Boundary terms in a cluster bound for the extended Hubbard model of poly(2,5-pentalenylene ketone)

An infinite chain of C9H4O units is modelled by one π orbital on each of the sites A, B, C, D, E, F, G, L, M (carbon); O (carbonyl oxygen). Each cell's bonds, with the far end's cell offset in brackets, are of five types:
  α: M–O, with t = 2.6
  β: A–B, A–C, F–L, G–L, with t = 2.4
  γ: B–D, C–E, D–F, E–G, with t = 2.4
  δ: D–E, with t = 2.2
  ζ: L–M, M–A(1), with t = 2.2
Coordination numbers are 3 for A, D, E, L and M, 2 for B, C, F and G, and 1 for O.

  H = Σ_bonds [−t T_ij + V q_i q_j] + Σ_sites [(U/2) q_i² + ε q_i],

with T_ij = Σ_σ (c†_iσ c_jσ + h.c.) and q_i = n_i − 1. Here V = 1 and U = 5; ε = 0 on A, B, C, D, E, F, G, L and M; ε = −2.4 on O. Energies are in eV. There is n = 1 electron per site, and e is the ground-state energy per site.

Take the cluster D0 E0 F0 L0 M0 O0, with sites numbered 1 to 6 in that order. Sites are named by position, so B1 is site B of cell 1. Which equalities between the means of equivalent operators raise its lower bound on e most, starting from equal weights?

Bounds are rounded outwards (lower ones down, upper ones up). Gaps and percentages come from the printed numbers.

Averaging a ground state over the lattice's symmetries keeps its energy and gives equivalent terms equal means. The equivalent sites are A ~ L, B ~ C ~ F ~ G and D ~ E. So if a cluster operator h has the same total coefficient, for each type of term, as one cell of H − μ Σ q_i, then 10e = ⟨h⟩, which is at least the lowest level λ of h over all sectors of particle number and Sᶻ. Each bound has its own best μ, and a cluster's means refer to a mixture of the lowest states of h with the right density. The cluster has the bonds α 56, β 34, γ 13, δ 12, ζ 45. Equal weights give
  h = −2.6 T_56 − 9.6(T_13 + T_34) − 2.2 T_12 − 4.4 T_45 + 5 q_4² + 10 q_3² + 2.5(q_1² + q_2² + q_5² + q_6²) + (q_1 q_2 + q_5 q_6) + 4(q_1 q_3 + q_3 q_4) + 2 q_4 q_5 − 2.4 q_6 − μ[(q_1 + q_2 + q_5 + q_6) + 2 q_4 + 4 q_3],
and e ≥ −3.0131 at μ ≈ 0.17. The largest sector has 400 states. Some of the means that should agree are (uncertified)
  q_1² 0.432, q_2² 0.239;
  q_1 −0.022, q_2 −0.093.

Upper bounds come from trial states. Uncorrelated sites, filled at random so as to minimize just the on-site terms, have energy 0. A Hartree–Fock state with no appreciable local spins and about equal densities on equivalent sites gives e ≤ −2.1776. Matrix-product states of bond dimension 16, 40 and 100 give e ≤ −2.2522, −2.2800 and −2.2861. A gap is the distance from a lower bound to −2.2861, relative to the energy 2.2861 gained over the uncorrelated sites.

If operators O₁ and O₂ are equivalent in the lattice, a multiple of O₁ − O₂ may be added to h, and the best one forces ⟨O₁⟩ = ⟨O₂⟩. We write S_i for the spin at i, X_ij = Σ_σ (c†_iσ c_jσ + h.c.)(n_i,−σ − ½), Y_ij = Σ_σ (c†_iσ c_jσ + h.c.)(n_i,−σ − n_j,−σ)² and R_kij = c†_k↑ c†_k↓ (c_i↓ c_j↑ + c_j↓ c_i↑) + h.c. For the five types of operator whose means disagree most, among simple ones on up to three orbitals, imposing just the most violated relation gives
  T_26 − T_16, with mean 0.830: e ≥ −2.9646;
  T_14 − T_24, with mean 0.794: e ≥ −2.9310;
  Y_26 − Y_16, with mean 0.580: e ≥ −2.9783;
  Y_14 − Y_24, with mean 0.505: e ≥ −2.9467;
  T_25 − T_15, with mean 0.405: e ≥ −2.9943.
Each step below makes such trials and keeps the best, reoptimizing all coefficients. An arrow is a translation, and ~ another symmetry.
step | O₁ | O₂ | their sites | ⟨O₁⟩, ⟨O₂⟩ before | both after | lower bound | its rise as a share of the starting gap
1 | T_14 | T_24 | D0 L0 ~ E0 L0 | 0.005, −0.789 | −0.092 | −2.9310 | 11%
2 | T_25 | T_15 | E0 M0 ~ D0 M0 | 0.011, −0.778 | −0.428 | −2.8673 | 8.8%
3 | q_1² T_56 | q_2² T_56 | D0 M0 O0 ~ E0 M0 O0 | 0.535, 0.132 | 0.573 | −2.8416 | 3.5%
4 | q_1 | q_2 | D0 ~ E0 | 0.149, −0.385 | 0.017 | −2.8143 | 3.8%
5 | X_41 | X_42 | L0 D0 ~ L0 E0 | 0.095, −0.037 | 0.051 | −2.8039 | 1.4%
6 | q_1² T_45 | q_2² T_45 | D0 L0 M0 ~ E0 L0 M0 | 0.484, 0.285 | 0.441 | −2.7920 | 1.6%
7 | S_1·S_4 | S_2·S_4 | D0 L0 ~ E0 L0 | 0.053, −0.100 | 0.034 | −2.7836 | 1.2%
8 | q_2 T_14 | q_1 T_24 | E0 D0 L0 ~ D0 E0 L0 | 0.109, 0.005 | 0.028 | −2.7789 | 0.6%
9 | R_146 | R_246 | D0 L0 O0 ~ E0 L0 O0 | 0.035, −0.052 | 0.021 | −2.7756 | 0.5%

At step 6 the largest mismatch, 0.243 between T_26 and T_16, would have gained 0.0021, against 0.0119 for the one kept. Steps 1, 2, 3, 5, 6, 7, 8 and 9 bring in operators that h did not contain. Rounded to three decimals, the final certificate, at μ = −0.84, adds to h
  1.801(T_14 − T_24) + 1.186(T_25 − T_15) + 0.539(q_1² T_56 − q_2² T_56) + 1.088(q_1 − q_2) + 2.007(X_41 − X_42) + 1.281(q_1² T_45 − q_2² T_45) + 1.91(S_1·S_4 − S_2·S_4) + 0.592(q_2 T_14 − q_1 T_24) + 0.645(R_146 − R_246).
With 0, 1, 2, … electrons the lowest levels are about 31.00, 5.56, −12.04, −19.78, −25.82, −27.756, −27.756, −27.756, −27.734, −21.96, −13.94, 10.55, 43.00. The proved minimum gives e ≥ −27.7560/10 = −2.7756.

Optimizing the weights of H's terms imposes 2 relations and gives −2.9806. Whole families, with P_ij = c†_i↑ c†_i↓ c_j↓ c_j↑ + h.c. and S_ij = ½ c†_i σ c_j + h.c. (σ being the Pauli matrices), add to that:
family | more relations | lower bound | share of that gap closed
+ T_ij | 3 | −2.8034 | 26%
+ q_k² T_ij | 12 | −2.8108 | 24%
+ S_k·S_ij | 12 | −2.8188 | 23%
+ Y_ij | 3 | −2.8319 | 21%
+ R_kij | 12 | −2.8693 | 16%
+ q_k T_ij | 12 | −2.8709 | 16%
+ S_i·S_j | 3 | −2.9038 | 11%
+ q_k² S_i·S_j | 12 | −2.9146 | 10%
+ P_ij | 3 | −2.9311 | 7.1%
+ q_i q_j | 3 | −2.9531 | 4.0%
+ X_ij | 7 | −2.9633 | 2.5%
+ q_k S_i·S_j | 12 | −2.9661 | 2.1%
+ q_i q_j² | 7 | −2.9732 | 1.1%
+ q_i² q_j² | 3 | −2.9736 | 1.0%
+ q_k q_i q_j | 3 | −2.9775 | 0.4%
+ the families on up to two orbitals together | 32 | −2.7710 | 30%
+ the families on up to three orbitals together | 107 | −2.7625 | 31%
The first eight families' largest mismatches at the optimized weights are T_26 1.019 against T_16 0.023; q_5² T_26 0.445 against q_5² T_16 −0.027; S_6·S_15 −0.005 against S_6·S_25 −0.366; Y_26 0.692 against Y_16 0.007; R_216 0.307 against R_126 0.008; q_6 T_14 −0.001 against q_6 T_24 −0.243; S_1·S_6 0.017 against S_2·S_6 −0.164; q_4² S_1·S_6 0.007 against q_4² S_2·S_6 −0.069.
The last row took 6 s from a warm start, and the nine chosen relations reach 95% of its gain over their starting point.

The gap 0.4764 of the best bound splits among the terms of H by the difference of their uncertified means:
term | coefficient per site | mean in the bound | in the best trial state | part of the gap
q_i² on B, C, F and G | 1 | 0.4189 | 0.3950 | −0.0239
q_i² on D and E | 0.5 | 0.4038 | 0.4270 | 0.0116
q_i² on O | 0.25 | 0.3574 | 0.4675 | 0.0275
q_i on O | −0.24 | 0.2503 | 0.3656 | −0.0277
T_ij on α bonds | −0.26 | 1.2351 | 1.5562 | −0.0835
q_i q_j on α bonds | 0.1 | −0.2062 | −0.3101 | −0.0104
T_ij on γ bonds | −0.96 | 1.4665 | 1.0476 | 0.4021
q_i q_j on γ bonds | 0.4 | −0.2323 | −0.1492 | 0.0332
T_ij on δ bonds | −0.22 | 0.6203 | 0.9940 | −0.0822
T_ij on ζ bonds | −0.44 | 1.2191 | 0.7204 | 0.2194
q_i q_j on ζ bonds | 0.2 | −0.1769 | −0.0958 | 0.0162
Five smaller terms, not listed, make up −0.0063. These approximate parts add up to 0.4760.

Result: −2.7625 ≤ e ≤ −2.2861 eV, a gap of 21%. The lower bound comes from adding the families on up to three orbitals together, by a separate certificate that is not shown. The best mean-field energy found, −2.1776, is too high by 0.1085 to 0.5849.